Young-diagram inequalities for the SU(3) double sawtooth chain

For each n ∈ ℤ, the sites aₙ, bₙ and cₙ have three states (colours), P swaps two sites, and

H = Σₙ [4 [P(aₙ, bₙ) + P(aₙ, cₙ) + P(bₙ, aₙ₊₁) + P(cₙ, aₙ₊₁)] − 3 P(aₙ, aₙ₊₁)].

Bound the ground-state energy per cell, e, in exact rationals.

Bounds and percentage ranges are rounded outwards (lower ends down, upper ends up), but values after ≈ are rounded to the nearest. The gap and percentages come from the printed bounds.

Averaged over n, let x = ⟨P(aₙ, bₙ) + P(aₙ, cₙ) + P(bₙ, aₙ₊₁) + P(cₙ, aₙ₊₁)⟩/4 and y = ⟨P(aₙ, aₙ₊₁)⟩, so that e = 16x − 3y. A block here is two groups of sites, with one coupling inside each and one between them. The sum P(A) of all swaps in a group equals Σ(column − row) over the boxes of its Young diagram, which has at most three rows and is written by row lengths. The swaps across are P(A; B) = P(A ∪ B) − P(A) − P(B), and α⊗β → γ gives the diagrams of A, B and A ∪ B. A block's lowest level, averaged over its images under the lattice's symmetries, is a linear inequality on the means, and a linear program combines these.

Single bonds give x ≥ −1 and y ≤ 1, so e ≥ −16 − 3 = −19.

Blocks of three sites:
- 2P(a₁, a₂; b₁) − P(a₁, a₂) is least for [11]⊗[1] → [111], at 2(−3 + 1) − (−1) = −3, tied with [2]⊗[1] → [21], so 4x − y ≥ −3 (the last optimum had −5).
Then e = 4x + 3(4x − y) ≥ −4 − 9 = −13. An optimal point is x = −1, y = −1.

Blocks of four sites:
- P(a₁, a₂; b₁, c₁) is least for [11]⊗[2] → [211], at −2 + 1 − 1 = −2, tied with [2]⊗[11] → [211] and [2]⊗[2] → [22], so x ≥ −1/2 (was −1).
Then e = 4x + 3(4x − y) ≥ −2 − 9 = −11. An optimal point is x = −1/2, y = 1. Such blocks of five or six gain nothing in x and y alone.

All two-group blocks of up to six among seven consecutive sites (ordered a₁, b₁, c₁, a₂, …), with 9 unknowns, stay at −11.

From above, take products of antisymmetrized blocks. A swap is −1 inside one, and between blocks its mean is the chance of equal colours. Periods of 1, 2, 3 and 4 cells were searched.
- Single sites, repeated every cell: give colour 1 to a₁ and colour 2 to b₁, c₁. Then x = 0 and y = 1, so e ≤ −3.
- Pairs, repeated every four cells: antisymmetrize a₁b₁ in colours {1, 2}, c₁a₂ in colours {1, 3}, a₃b₃ in colours {1, 3} and c₃a₄ in colours {1, 2}; give colour 2 to b₂, c₂ and colour 3 to b₄, c₄. Then x = (−4×1 + 8×0 + 4×1/4)/16 = −3/16 and y = (2×1/4 + 2×1/2)/4 = 3/8, so e ≤ −33/8 = −4.125.
- Up to three sites, repeated every cell: antisymmetrize a₁b₁c₁ in a singlet. Then x = (−2×1 + 2×1/3)/4 = −1/3 and y = 1/3, so e ≤ −19/3 ≈ −6.3333.

Numerically, weighted clusters of 9 sites certify e ≥ −9.926 (0.8 s for the best cluster tried), and a matrix-product state of bond dimension 32 certifies e ≤ −9.796 (6 s). The gap between the rational bounds −11 and −19/3 is 4.667, about 33% of the best upper bound's depth below the infinite-temperature energy of 13/3. By the numerical bounds, the rational lower bound's own error is 23 to 26% of that gap.

The matrix-product state has x = −0.48527 and y = 0.67746 (uncertified). Its excess over −11 is the sum of each inequality's slack times its multiplier:

inequality | slack | multiplier | product
x ≥ −1/2 | 0.01473 | 4 | 0.0589
4x − y ≥ −3 | 0.38146 | 3 | 1.1444

These products, from the rounded means, add up to 1.2033.